A wire network of nine cells at flux 1/2 per square

· · 1 1 ·
· · 2 3 ·
4 5 5 6 ·
4 7 7 8 9

Equal digits mark the unit squares of one cell, and thin wires follow the cells' outlines. With f = 1/2 flux quanta per square, bound the lowest eigenvalue λ of (−i d/ds − a)², where a is the vector potential along a wire and junctions are Kirchhoff. In a superconductor, λ sets the Little–Parks shift of Tc.

Bounds are rounded outwards (lower ones down, upper ones up). Percentages come from the printed bounds.

From the picture's lower left corner, the junctions are at A(2, 3), B(3, 3), C(4, 3), D(1, 2), E(2, 2), F(3, 2), G(4, 2), H(1, 1), I(3, 1), J(4, 1), K(1, 0), L(3, 0), M(4, 0). A ring of length P whose flux is δ from an integer costs at least (2πδ/P)². Share out each wire's kinetic energy among rings:

cells enclosed | wires | P | flux | level | share | share×level ≥
9 | JM JM′ | 4 | 1/2 | π²/16 | 1/6 | 0.1028
1, 2 | AC AE BC BF EF | 8 | 3/2 | π²/64 | 1/3 | 0.0514
1, 3 | AB AC BF CG FG | 8 | 3/2 | π²/64 | 1/6 | 0.0257
2, 4, 5 | AB AE BF DE DK FI HI HK | 12 | 5/2 | π²/144 | 1/6 | 0.0114
2, 5, 7 | AB AE BF DE DH FI HK IL KL | 10 | 5/2 | π²/100 | 1/6 | 0.0164
3, 6, 8 | BC BF CG FI GJ IL JM LM | 8 | 3/2 | π²/64 | 1/6 | 0.0257
4, 5, 6 | DE DK EF FG GJ HI HK IJ | 12 | 5/2 | π²/144 | 1/3 | 0.0228
4, 7, 8 | DH DK HI IJ JM KL LM | 12 | 5/2 | π²/144 | 1/2 | 0.0342
6, 8, 9 | FG FI GJ IL JM′ LM | 8 | 3/2 | π²/64 | 1/6 | 0.0257
2, 3, 5, 6, 7 | AB AE BC CG DE DH GJ HK IJ IL KL | 12 | 7/2 | π²/144 | 1/6 | 0.0114
2, 3, 5, 6, 7, 8, 9 | AB AE BC CG DE DH GJ HK JM′ KL LM | 14 | 9/2 | π²/196 | 1/6 | 0.0083

No wire's shares may exceed 1 in all, and each wire collects share×level from every ring through it. The phase θ is for later.

wire | cells beside it | ℓ | θ = 2πf∫x dy | share used | cost per probability
AB | 1, 2 | 1 | 0 | 5/6 | 0.0257 + 0.0114 + 0.0164 + 0.0114 + 0.0083 = 0.0732
AC | 1 | 4 | −2π | 1/2 | 0.0514 + 0.0257 = 0.0771
AE | 2 | 1 | −2π | 1 | 0.0514 + 0.0114 + 0.0164 + 0.0114 + 0.0083 = 0.0989
BC | 1, 3 | 1 | 0 | 5/6 | 0.0514 + 0.0257 + 0.0114 + 0.0083 = 0.0968
BF | 2, 3 | 1 | −3π | 1 | 0.0514 + 0.0257 + 0.0114 + 0.0164 + 0.0257 = 0.1306
CG | 3 | 1 | −4π | 2/3 | 0.0257 + 0.0257 + 0.0114 + 0.0083 = 0.0711
DE | 5 | 1 | 0 | 1 | 0.0114 + 0.0164 + 0.0228 + 0.0114 + 0.0083 = 0.0703
DH | 4, 5 | 1 | −π | 1 | 0.0164 + 0.0342 + 0.0114 + 0.0083 = 0.0703
DK | 4 | 4 | 0 | 1 | 0.0114 + 0.0228 + 0.0342 = 0.0684
EF | 2, 5 | 1 | 0 | 2/3 | 0.0514 + 0.0228 = 0.0742
FG | 3, 6 | 1 | 0 | 2/3 | 0.0257 + 0.0228 + 0.0257 = 0.0742
FI | 5, 6 | 1 | −3π | 2/3 | 0.0114 + 0.0164 + 0.0257 + 0.0257 = 0.0792
GJ | 6 | 1 | −4π | 1 | 0.0257 + 0.0228 + 0.0257 + 0.0114 + 0.0083 = 0.0939
HI | 5, 7 | 2 | 0 | 1 | 0.0114 + 0.0228 + 0.0342 = 0.0684
HK | 4, 7 | 1 | −π | 1 | 0.0114 + 0.0164 + 0.0228 + 0.0114 + 0.0083 = 0.0703
IJ | 6, 8 | 1 | 0 | 1 | 0.0228 + 0.0342 + 0.0114 = 0.0684
IL | 7, 8 | 1 | −3π | 2/3 | 0.0164 + 0.0257 + 0.0257 + 0.0114 = 0.0792
JM | 8, 9 | 1 | −4π | 5/6 | 0.1028 + 0.0257 + 0.0342 = 0.1627
JM′ | 9 | 3 | −5π | 1/2 | 0.1028 + 0.0257 + 0.0083 = 0.1368
KL | 7 | 2 | 0 | 1 | 0.0164 + 0.0342 + 0.0114 + 0.0083 = 0.0703
LM | 8 | 1 | 0 | 1 | 0.0257 + 0.0342 + 0.0257 + 0.0083 = 0.0939

The cheapest wire bounds the whole, so λ ≥ 0.0684, set by DK, HI and IJ. From above, London's trial state has constant modulus. If its phase winds (1, 0, 1, 1, 1, 0, 1, 1, 0) times around the cells, its loop currents 2πj obey Kirchhoff's equations, with lengths as resistances and winding − flux as the source:

6j₁ − j₂ − j₃ = 1 − 1
−j₁ + 4j₂ − j₃ − j₅ = −1/2
−j₁ − j₂ + 4j₃ − j₆ = 1 − 1/2
6j₄ − j₅ − j₇ = 1 − 1
−j₂ − j₄ + 6j₅ − j₆ − 2j₇ = 1 − 1
−j₃ − j₅ + 4j₆ − j₈ = −1/2
−j₄ − 2j₅ + 6j₇ − j₈ = 1 − 1
−j₆ − j₇ + 4j₈ − j₉ = 1 − 1/2
−j₈ + 4j₉ = −1/2

Thus j ≈ (−0.0086, −0.1196, 0.0681, −0.0066, −0.0381, −0.0992, −0.0016, 0.0731, −0.1067), and Σj×(right side) ≈ 0.2334. Times 4π², over the total length 31, this gives λ ≤ 0.2973. The windings (1, 0, 1, 1, 1, 1, 1, 0, 1) give the next-lowest value, 0.3483.

Solving on each wire gives an exact count. The levels below k² number Σ⌊kℓ/π⌋ plus the negative pivots of the Hermitian matrix with diagonal Σ cot kℓ and off-diagonals −Σexp(iθ)/sin kℓ.

Here every kℓ is below π, so only the pivots count.

k | pivots, A to M | count
0.3264 | 6.18, 7.29, 4.19, 6.18, 4.97, 9.13, 5.75, 5.06, 8.26, 7.02, 1.10, 1.24, 0.024 | 0
0.3265 | 6.18, 7.29, 4.18, 6.18, 4.96, 9.13, 5.74, 5.06, 8.26, 7.02, 1.09, 1.23, −0.019 | 1

The count gives 0.106536 ≤ λ ≤ 0.106603. The rings reach 64% of that upper bound, and London's exceeds it by 179%.

The three methods at this and other fields:

flux f | rings' bound, best shares | λ | London's bound | windings
1/20 | 0.0172 | 0.0329 to 0.0330 | 0.0337 | (0, 0, 0, 0, 0, 0, 0, 0, 0)
1/10 | 0.0496 | 0.111 to 0.112 | 0.135 | (0, 0, 0, 0, 0, 0, 0, 0, 0)
1/5 | 0.0951 | 0.230 to 0.231 | 0.269 | (1, 0, 0, 0, 1, 0, 0, 0, 0)
3/10 | 0.102 | 0.230 to 0.231 | 0.338 | (1, 0, 0, 0, 1, 0, 1, 0, 0)
2/5 | 0.0622 | 0.151 to 0.152 | 0.344 | (1, 0, 0, 1, 1, 1, 1, 0, 0)
1/2 | 0.0685 | 0.106536 to 0.106603 | 0.298 | (1, 0, 1, 1, 1, 0, 1, 1, 0)